Order of two Bloch levels at X in a rectangular lattice with plane group pm

A particle in the infinite continuum has H = −∇² + V, with

V = 0.6 C₁ − 0.3 C₂ + 0.5 C₃
C₁ = cos y
C₂ = sin y
C₃ = cos x sin y

The coordinates are the phases bᵢ·r of the cell's reciprocal basis, so ∇² = ∂x² + 2∂y², with energies in units of ħ²b₁²/2m. Reciprocal vectors G = (h, j) have integer entries, and |G|² = h² + 2j².

At Bloch vector k = (1/2, 0), sector A is even under (x, y) → (−x, y). Sector B is odd under (−x, y). Bound their lowest levels, E_A and E_B, and Δ = E_B − E_A.

Bounds are rounded outwards (lower ones down, upper ones up). Percentages, and bounds on Δ for this V, come from the printed numbers.

Term by term V ≥ −(0.6×1 + 0.3×1 + 0.5×1) = −1.4, and subdividing the cell proves V ≥ v = −1.01.

Sector A has symmetrized waves of kinetic energy 0.25, 2.25, 2.25, …, of which seven are needed.

function | kinetic energy t | mean square
f₁ = cos(x/2) | 0.25 | 1/2
f₂ = cos(x/2) cos y | 2.25 | 1/4
f₃ = cos(x/2) sin y | 2.25 | 1/4
f₄ = cos(3x/2) sin y | 4.25 | 1/4
f₅ = cos(x/2) cos 2y | 8.25 | 1/4
f₆ = cos(x/2) sin 2y | 8.25 | 1/4
f₇ = cos(3x/2) sin 2y | 10.25 | 1/4

C₁f₁ = f₂
C₂f₁ = f₃
C₃f₁ = (1/2) f₃ + (1/2) f₄
Vf₁ = 0.6 f₂ − 0.05 f₃ + 0.25 f₄
C₁f₂ = (1/2) f₁ + (1/2) f₅
C₂f₂ = (1/2) f₆
C₃f₂ = (1/4) f₆ + (1/4) f₇
Vf₂ = 0.3 f₁ + 0.3 f₅ − 0.025 f₆ + 0.125 f₇

So f₁ has energy θ = 0.25, and squared couplings (after normalization) w₂ = 0.6²/2 = 0.18, w₃ = 0.05²/2 = 0.00125 and w₄ = 0.25²/2 = 0.03125. Orthogonal to f₁ and f₂, H ≥ t + v ≥ 2.25 − 1.01 = 1.24. So E = 0.152 is a lower bound if the Schur complement of H − E on f₁ and f₂ is nonnegative. Each other function lowers that by at most the product of its couplings over t + v − E, which leaves 1/2 × [[a, b], [b, c]], with
a = 0.098 − 0.00125/1.088 − 0.03125/3.088 ≥ 0.0867
c = 1.049 − 0.0453125/7.088 − 0.0078125/9.088 ≥ 1.0417
b = 0.3
As a > 0 and ac ≥ b², E_A ≥ 0.152. From above, f₁ + u f₂ has energy (0.25 + 0.6 u + 1.125 u²)/(1 + 0.5 u²), and u = −0.29 gives E_A ≤ 0.164.

Sector B starts at t = 0.25, 2.25, 2.25, …, of which seven are needed.

function | t | mean square
g₁ = sin(x/2) | 0.25 | 1/2
g₂ = sin(x/2) sin y | 2.25 | 1/4
g₃ = sin(x/2) cos y | 2.25 | 1/4
g₄ = sin(3x/2) sin y | 4.25 | 1/4
g₅ = sin(x/2) sin 2y | 8.25 | 1/4
g₆ = sin(x/2) cos 2y | 8.25 | 1/4
g₇ = sin(3x/2) sin 2y | 10.25 | 1/4

C₁g₁ = g₃
C₂g₁ = g₂
C₃g₁ = −(1/2) g₂ + (1/2) g₄
Vg₁ = −0.55 g₂ + 0.6 g₃ + 0.25 g₄
C₁g₃ = (1/2) g₁ + (1/2) g₆
C₂g₃ = (1/2) g₅
C₃g₃ = −(1/4) g₅ + (1/4) g₇
Vg₃ = 0.3 g₁ − 0.275 g₅ + 0.3 g₆ + 0.125 g₇

Here θ = 0.25, and w₂ = 0.55²/2 = 0.15125, w₃ = 0.6²/2 = 0.18 and w₄ = 0.25²/2 = 0.03125. Keeping g₁ and g₃, with E = 0.032 below 2.25 − 1.01:
a = 0.218 − 0.15125/1.208 − 0.03125/3.208 ≥ 0.083
c = 1.109 − 0.0828125/7.208 − 0.0078125/9.208 ≥ 1.0966
b = 0.3
As a > 0 and ac ≥ b², E_B ≥ 0.032. From above, g₁ + u g₃ has energy (0.25 + 0.6 u + 1.125 u²)/(1 + 0.5 u²), and u = −0.29 gives E_B ≤ 0.164.

So far −0.132 ≤ Δ ≤ 0.012, which leaves the order open. Now let P project on a sector's n functions of least kinetic energy, listed above or not. Ritz's upper bound ignores the rest. Schur's lower bound keeps the couplings to them, but lowers V to −1.01 among them. Aronszajn's lowers W = V + 1.01 ≥ 0 to WP(PWP)⁻¹PW, and also bounds the second level, which Temple's inequality needs.

sector | n | Ritz (upper) | Schur | Aronszajn | Temple | (upper − best lower)/splitting | time
A | 1 | 0.25 | 0.08 | 0.10 | 0.03 | 219% | 3 ms
A | 4 | 0.164 | 0.152 | 0.153 | 0.144 | 16% | 2 ms
A | 11 | 0.15537 | 0.15519 | 0.15520 | 0.15454 | 0.25% | 2 ms
A | 25 | 0.15521612 | 0.15521609 | 0.15521609 | 0.15521591 | 4.4×10⁻⁵% | 3 ms
B | 1 | 0.25 | −0.03 | 0.02 | −0.12 | 336% | 2 ms
B | 4 | 0.096 | 0.084 | 0.084 | 0.073 | 18% | 2 ms
B | 11 | 0.08708 | 0.08684 | 0.08684 | 0.08594 | 0.35% | 2 ms
B | 25 | 0.08686323 | 0.08686320 | 0.08686320 | 0.08686296 | 4.4×10⁻⁵% | 3 ms

Hence −0.06835292 ≤ Δ ≤ −0.06835286, and B is lower. Among all the levels at this k (uncertified), E_A is band 2 and E_B is band 1.

First-order perturbation theory gives Δ = 0, missing the splitting. Second order gives 0.25 − 0.18125/2 − 0.03125/4 ≈ 0.1516 for A, which is provably too low, by about 5.3% of |Δ|. For B it gives 0.25 − 0.33125/2 − 0.03125/4 ≈ 0.0766, which is provably too low, by about 15% of |Δ|.

With λV in place of V, the two unrounded second-order sums predict Δ ≈ −0.075 λ².

λ | predicted | certified Δ
−1 | −0.0750 | [−0.0684, −0.0683]
0.25 | −0.00469 | [−0.00466, −0.00465]
0.5 | −0.0188 | [−0.0183, −0.0182]
1 | −0.0750 | [−0.0684, −0.0683]
2 | −0.300 | [−0.225, −0.224]
4 | −1.20 | [−0.615, −0.614]